Lehmann's bounds on two ¹Σ⁺ levels of two electrons on charges 5/4 and 1 at R = 2 bohr

Two electrons move in the continuum around fixed point charges: X(1) and X(2) are a distance R apart, where R = 2. In atomic units Ĥ = h₁ + h₂ + 1/r₁₂, with h = −∇²/2 − (5/4)/r_X(1) − 1/r_X(2). Energies omit the Coulomb energy among the centres, (5/4)/2 = 0.625. The point group is C∞v, of whose rotations about the z axis only multiples of 45° are used to sort the states. In the sector ¹Σ⁺ (totally symmetric), the levels are E₀ ≤ E₁ ≤ …, with each multiplet counted once. Enclose the lowest few together.

Energy bounds are rounded outwards (lower ones and ρ down, upper ones up), and certified gaps are rounded up. The height above E₀ and its percentage come from the printed bounds.

The states of h below −0.123 are counted by the eigenvalues above 1 of its Birman–Schwinger kernel. Expanding that in 1300 Sturmians, with a bound on the rest, shows that eigenvalue number 31 is at most 0.942, so there are only 30: 10×σ + 6×π + 3×δ + φ. Gaussian orbitals |i⟩ approximate those, and 2×π + 3×σ more allow for correlation. Bounds on their residuals prove h ≥ Σ eᵢ|i⟩⟨i| − 0.123(1 − P), where P projects on all 37. These are the main ones used below, with their radius about the centre of charge, their mean inverse distance from each kind of centre (which shows where they sit) and their e:

orbital | √⟨r²⟩ | ⟨1/r_X(1)⟩ | ⟨1/r_X(2)⟩ | e
1σ | 1.43 | 1.11 | 0.72 | −1.3472
2σ | 1.99 | 0.72 | 0.91 | −0.8509
3σ | 4.07 | 0.37 | 0.31 | −0.4453
4σ | 5.3 | 0.27 | 0.30 | −0.3222
5σ | 4.5 | 0.29 | 0.30 | −0.3037
6σ | 8.1 | 0.18 | 0.17 | −0.2208

Without repulsion a configuration has its bare energy, the sum of its e. A state with an electron outside P is only known to lie above −1.3472 − 0.123 = −1.4702, a ceiling on every bound from these orbitals. Bazley's projection restores part of the repulsion: by Cauchy–Schwarz, 1/r₁₂ is at least the operator that is (Q r₁₂ Q)⁻¹ on a set Q of configurations and 0 elsewhere, so that replacement lowers every level.

Alone in Q, a configuration is lifted by 1/⟨r₁₂⟩, which is less than its true ⟨1/r₁₂⟩, while the others stay at their bare energies. The lowest few are:

sector | configuration | bare | ⟨r₁₂⟩ | bare + 1/⟨r₁₂⟩ | ⟨1/r₁₂⟩
¹Σ⁺ | (1σ)² | −1.3472 − 1.3472 = −2.6944 | 1.795 | −2.14 | 0.742
¹Σ⁺ | 1σ 2σ | −1.3472 − 0.8509 = −2.1981 | 1.890 | −1.67 | 0.734
¹Σ⁺ | 1σ 3σ | −1.3472 − 0.4453 = −1.7925 | 3.933 | −1.54 | 0.350
¹Σ⁺ | (2σ)² | −0.8509 − 0.8509 = −1.7018 | 2.451 | −1.29 | 0.581
¹Σ⁺ | 1σ 4σ | −1.3472 − 0.3222 = −1.6694 | 5.150 | −1.48 | 0.263
¹Σ⁺ | 1σ 5σ | −1.3472 − 0.3037 = −1.6509 | 4.388 | −1.42 | 0.291
¹Σ⁺ | 1σ 6σ | −1.3472 − 0.2208 = −1.5680 | 7.704 | −1.44 | 0.179

That projection supplies a ρ ≤ Eₙ. Take the lowest n Ritz functions ψ of K correlated Gaussians, with upper bounds λ and residuals r = (Ĥ − λ)ψ. If their matrix of (Ĥ − x)(Ĥ − ρ) has k negative eigenvalues, then at least k levels lie between x and ρ, so Eₙ₋ₖ > x. That is Lehmann's bound. Even with half its kinetic energy, h is certified to stay above −2.2. So with T the electrons' kinetic energy and any s > 0, Ĥ + c ≥ (T + s)/2 for c = 4.4 + s/2. Dividing the product by Ĥ + c gives a weighted bound, in which (ρ + c)μ takes the place of ‖r‖² when x is near λ, for a certified μ ≥ 2⟨r|(T + s)⁻¹|r⟩. For comparison, "one by one" estimates the gap from applying that to single functions from the top down, each taking as its ρ the better of the result for the level above and Bazley's bound on it.

¹Σ⁺ has 13·14/2 (σ⊗σ) + 8·9/2 (π⊗π) + 3·4/2 (δ⊗δ) + 1·2/2 (φ⊗φ) = 134 configurations. With Q made from the lowest orbitals:

orbitals | size of Q | E₀ ≥ | E₁ ≥ | E₂ ≥
1 | 1 | −2.1981 | −2.1375 | −1.7925
2 | 3 | −2.1283 | −1.7925 | −1.6694
4 | 4 | −2.1250 | −1.7925 | −1.6694
5 | 7 | −2.1166 | −1.6694 | −1.6525
7 | 16 | −2.1153 | −1.6519 | −1.5680
13 | 22 | −2.1140 | −1.6503 | −1.5680
17 | 52 | −2.1115 | −1.6486 | −1.5254
30 | 83 | −2.1102 | −1.6479 | −1.5250
33 | 101 | −2.1074 | −1.6399 | −1.5245
37 | 134 | −2.0844 | −1.6252 | −1.5194

Take n = 2, ρ = −1.52, s = 1 and c = 4.9. In brackets is each Ritz value's gap to its weighted lower bound, with both rounded outwards:

K | λ₀ | λ₁ | seconds
8 | −2.037 (1.761) | −1.557 (0.801) | 0.5
16 | −2.055 (0.289) | −1.591 (0.570) | 0.9
32 | −2.061 (0.025) | −1.601 (0.180) | 1.8
64 | −2.0629 (0.0036) | −1.603 (0.028) | 4.5
128 | −2.06313 (0.00032) | −1.6037 (0.0029) | 13
256 | −2.063150 (0.000035) | −1.60380 (0.00042) | 42

At K = 256, the certified gaps compare with the estimates from the matrix's diagonal alone:

level | ‖r‖²/(ρ − λ) | unweighted gap | μ(ρ + c)/(ρ − λ) | weighted gap | one by one
E₀ | 0.0212/0.543150 ≈ 0.039 | 0.040 | 5.50×10⁻⁶·3.38/0.543150 ≈ 3.4×10⁻⁵ | 0.000035 | 3.9×10⁻⁵
E₁ | 0.0212/0.08380 ≈ 0.25 | 0.26 | 1.02×10⁻⁵·3.38/0.08380 ≈ 0.00041 | 0.00042 | 0.00041

level | leading configurations (uncertified) | best enclosure | height above E₀
E₀ | (1σ)² 90% | [−2.063185, −2.063150] | —
E₁ | 1σ 2σ 67%, 1σ 4σ 26% | [−1.60422, −1.60380] | [0.458930, 0.459385] (±0.050%)